Temple's inequality for a quadratic-plus-quartic potential in three dimensions

(a) A particle in three dimensions has H = −∇² + V with V = r⁴/5 + 2r² (ħ²/2m = 1). E₀ is its lowest energy. Enclose E₀ from the mean and variance of H in simple states, with a proved bound on the next level.
(b) E₀ is its lowest energy with angular momentum ℓ = 2. The rest is as in (a).

Bounds are rounded outwards (lower ones down, upper ones up), and energy variances are rounded up. Gaps and percentages come from the rounded numbers as printed.

(a) The ground state has no node, so work among radial states. Here ∇²ψ = ψ″ + 2ψ′/r, with weight r².

Let E₁ be the next level in this sector. The harmonic potential V₀ = 25r²/9 has levels eₙ = (5/3)(4n + 3). Since
  V − V₀ + 4/5 = r⁴/5 − 7r²/9 + 4/5 = (1/5)(r² − 2)² + r²/45 ≥ 0
min–max gives E₁ ≥ 35/3 − 4/5 = 163/15.

If E₁ ≥ ρ, then (H − E₀)(H − ρ) ≥ 0, so a state of mean energy η < ρ and variance σ² gives Temple's bounds η − σ²/(ρ − η) ≤ E₀ ≤ η. Take ρ = 163/15.

For ψ = φ = e^(−5r²/6), (H − 5)ψ = (r⁴/5 − 7r²/9)φ. Averaging over the normalized φ², ⟨rⁿ⁺²⟩/⟨rⁿ⟩ = 3(n + 3)/10, so ⟨r²⟩ = 9/10, ⟨r⁴⟩ = 27/20, ⟨r⁶⟩ = 567/200 and ⟨r⁸⟩ = 15309/2000. Then
  (ψ, (H − 5)ψ) = ⟨r⁴/5 − 7r²/9⟩ = 27/100 − 7/10 = −43/100
  ‖(H − 5)ψ‖² = ⟨r⁸/25 − 14r⁶/45 + 49r⁴/81⟩ = 15309/50000 − 441/500 + 49/60 = 36127/150000
so η = 5 − 43/100 = 457/100 and σ² = 36127/150000 − (43/100)² < 0.056. Thus E₀ ≥ 457/100 − 0.056/(163/15 − 457/100) > 4.56110.

For ψ = (1 + 4r²/15)φ with φ = e^(−r²), (H − 5)ψ = (4r⁶/75 − r⁴/3 + 2r²/5 − 3/5)φ. Averaging over the normalized φ², ⟨rⁿ⁺²⟩/⟨rⁿ⟩ = (n + 3)/4, so ⟨r²⟩ = 3/4, ⟨r⁴⟩ = 15/16, ⟨r⁶⟩ = 105/64, ⟨r⁸⟩ = 945/256, ⟨r¹⁰⟩ = 10395/1024 and ⟨r¹²⟩ = 135135/4096. Then
  ‖ψ‖² = ⟨16r⁴/225 + 8r²/15 + 1⟩ = 1/15 + 2/5 + 1 = 22/15
  (ψ, (H − 5)ψ) = ⟨16r⁸/1125 − 8r⁶/225 − 17r⁴/75 + 6r²/25 − 3/5⟩ = 21/400 − 7/120 − 17/80 + 9/50 − 3/5 = −383/600
  ‖(H − 5)ψ‖² = ⟨16r¹²/5625 − 8r¹⁰/225 + 173r⁸/1125 − 124r⁶/375 + 14r⁴/25 − 12r²/25 + 9/25⟩ = 3003/32000 − 231/640 + 3633/6400 − 217/400 + 21/40 − 9/25 + 9/25 = 4529/16000
so η = 5 + (−383/600)/(22/15) = 4017/880 and σ² = (4529/16000)/(22/15) − (383/880)² = 173/48400. Thus E₀ ≥ 4017/880 − (173/48400)/(163/15 − 4017/880) > 4.56420.

So 4.56420 ≤ E₀ ≤ 4.56478, a gap of 0.013% of the zero-point energy. Numerically (uncertified) E₀ ≈ 4.564584. On the same scale the lower bounds 4.56110 and 4.56420 miss it by 0.076% and 0.0084%, and the upper bounds 4.57000 and 4.56478 by 0.12% and 0.0043%. Weinstein's η − σ, which is first order in σ, gives only E₀ ≥ 4.50498 for the last state.

(b) Writing ψ = r²Yf(r), with Y a spherical harmonic, makes f a radial function in 7 dimensions, with ∇²f = f″ + 6f′/r and weight r⁶.

The harmonic potential V₀ = 25r²/9 has levels eₙ = (5/3)(4n + 7). Since
  V − V₀ + 4/5 = r⁴/5 − 7r²/9 + 4/5 = (1/5)(r² − 2)² + r²/45 ≥ 0
min–max gives E₁ ≥ 55/3 − 4/5 = 263/15.

Take ρ = 263/15.

For f = φ = e^(−7r²/8), (H − 49/4)f = (r⁴/5 − 17r²/16)φ. Averaging over the normalized φ², ⟨rⁿ⁺²⟩/⟨rⁿ⟩ = 2(n + 7)/7, so ⟨r²⟩ = 2, ⟨r⁴⟩ = 36/7, ⟨r⁶⟩ = 792/49 and ⟨r⁸⟩ = 20592/343. Then
  (f, (H − 49/4)f) = ⟨r⁴/5 − 17r²/16⟩ = 36/35 − 17/8 = −307/280
  ‖(H − 49/4)f‖² = ⟨r⁸/25 − 17r⁶/40 + 289r⁴/256⟩ = 20592/8575 − 1683/245 + 2601/448 = 734193/548800
so η = 49/4 − 307/280 = 3123/280 and σ² = 734193/548800 − (307/280)² < 0.136. Thus E₀ ≥ 3123/280 − 0.136/(263/15 − 3123/280) > 11.1322.

So 11.1322 ≤ E₀ ≤ 11.1536, a gap of 0.19% of the height above the bottom of the well. Numerically (uncertified) E₀ ≈ 11.14465. On the same scale the lower bound misses it by 0.11%, and the upper by 0.080%. Weinstein's η − σ, which is first order in σ, gives only E₀ ≥ 10.7847 for this state.